Certified correlations of a spin-(½, ½, ½, ½, 3/2) Heisenberg strip with five sites and one square per cell

Each cell n ∈ ℤ has spins aₙ, bₙ, cₙ, dₙ and fₙ of lengths ½, ½, ½, ½ and 3/2 (ħ = 1), and

H = Σₙ [aₙ·bₙ + aₙ·cₙ + bₙ·dₙ + cₙ·dₙ + 0.75 (dₙ·fₙ + fₙ·aₙ₊₁)].

Bound the mean of O = dₙ·aₙ₊₁, averaged over n, in every ground state, and then other correlations.

Bounds, including those on probabilities, are rounded outwards (lower ones down, upper ones up). Widths and probabilities come from the printed bounds.

The spectrum of O runs from −0.75 to 0.25. A matrix-product state of bond dimension χ = 32 has energy at most U = −2.9236 per cell. A ground state of H is a trial state for H + tΣₙO, so if that operator's energy is at least L(t), then t⟨O⟩ ≥ L(t) − U.

For t = 0.5, that operator is the sum of the translates of

K = a₂·b₂ + a₂·c₂ + b₂·d₂ + c₂·d₂ + 0.12 d₁·f₁ + 0.63 d₂·f₂ + 0.75 f₁·a₂ + 0.5 d₁·a₂.

The lowest sectors of K begin at −2.665 for total spin 3/2, −2.8521 for 5/2 and −2.850 for 7/2. So ⟨O⟩ ≥ (−2.853 + 2.9236)/0.5 ≥ 0.141.

Averaged over translations, any state's density matrix on the consecutive sites c₁, d₁, f₁, a₂, b₂, c₂, d₂, f₂, a₃ (written c₁…a₃) has equal marginals on its first and last four spins. Minimizing the energy over all such matrices, at round values of t picked with hindsight from the optimization below, gives:

t | L(t) | ⟨O⟩
−2 | −3.392 | ≤ 0.235
−1 | −3.157 | ≤ 0.234
−0.5 | −3.043 | ≤ 0.239
0.2 | −2.8946 | ≥ 0.145
0.5 | −2.841 | ≥ 0.165
1 | −2.773 | ≥ 0.150

With t optimized for each side, and shown rounded, the interval closes as follows. Each row rests on separate certificates, which are not printed. Widths are fractions of the operator's spectral range.

best cluster tried of each length, by L(0) | L(0) | best t (lower, upper) | ⟨O⟩ | width | time
d₁…f₂ | −2.947 | 0.499, −15 | 0.143 to 0.25 | 11% | 0.5 s
c₁…f₂ | −2.946 | 0.499, −2.8 | 0.143 to 0.244 | 10% | 0.8 s
c₁…a₃ | −2.935 | 0.50, −1.18 | 0.165 to 0.233 | 6.8% | 1 s

Without any U, c₁…a₃ allows −0.75 to 0.25; with U = −2.12499 (χ = 1), −0.308 to 0.25; with U = −2.81 (χ = 2), 0.046 to 0.25.

The same method bounds other means. The last two columns, from the density matrix that gives L(0) and from the trial state, are uncertified.

operator | spectral range | proved on c₁…a₃ | width | at L(0) | trial state
aₙ·bₙ | 1 | −0.428 to −0.299 | 13% | −0.365 | −0.370
dₙ·fₙ | 2 | −1.058 to −0.867 | 9.6% | −0.969 | −0.961
bₙ·cₙ | 1 | 0.231 to 0.25 | 1.9% | 0.247 | 0.250
cₙ·fₙ | 2 | 0.615 to 0.712 | 4.9% | 0.671 | 0.664
dₙ·aₙ₊₁ | 1 | 0.165 to 0.233 | 6.8% | 0.205 | 0.184
aₙ·dₙ | 1 | 0.166 to 0.222 | 5.6% | 0.198 | 0.196
cₙ·aₙ₊₁ | 1 | −0.243 to −0.120 | 12% | −0.181 | −0.164
aₙ·fₙ | 2 | −0.663 to −0.420 | 12% | −0.544 | −0.526
cₙ·bₙ₊₁ | 1 | 0.131 to 0.228 | 9.7% | 0.194 | 0.177

These averages over n have consequences. The spins aₙ and bₙ are entangled for at least some n, as −0.299 < −0.25, the limit for separable states, and form a singlet with mean probability 54.9 to 67.8%. The spins dₙ and fₙ are entangled for at least some n, as −0.867 < −0.75.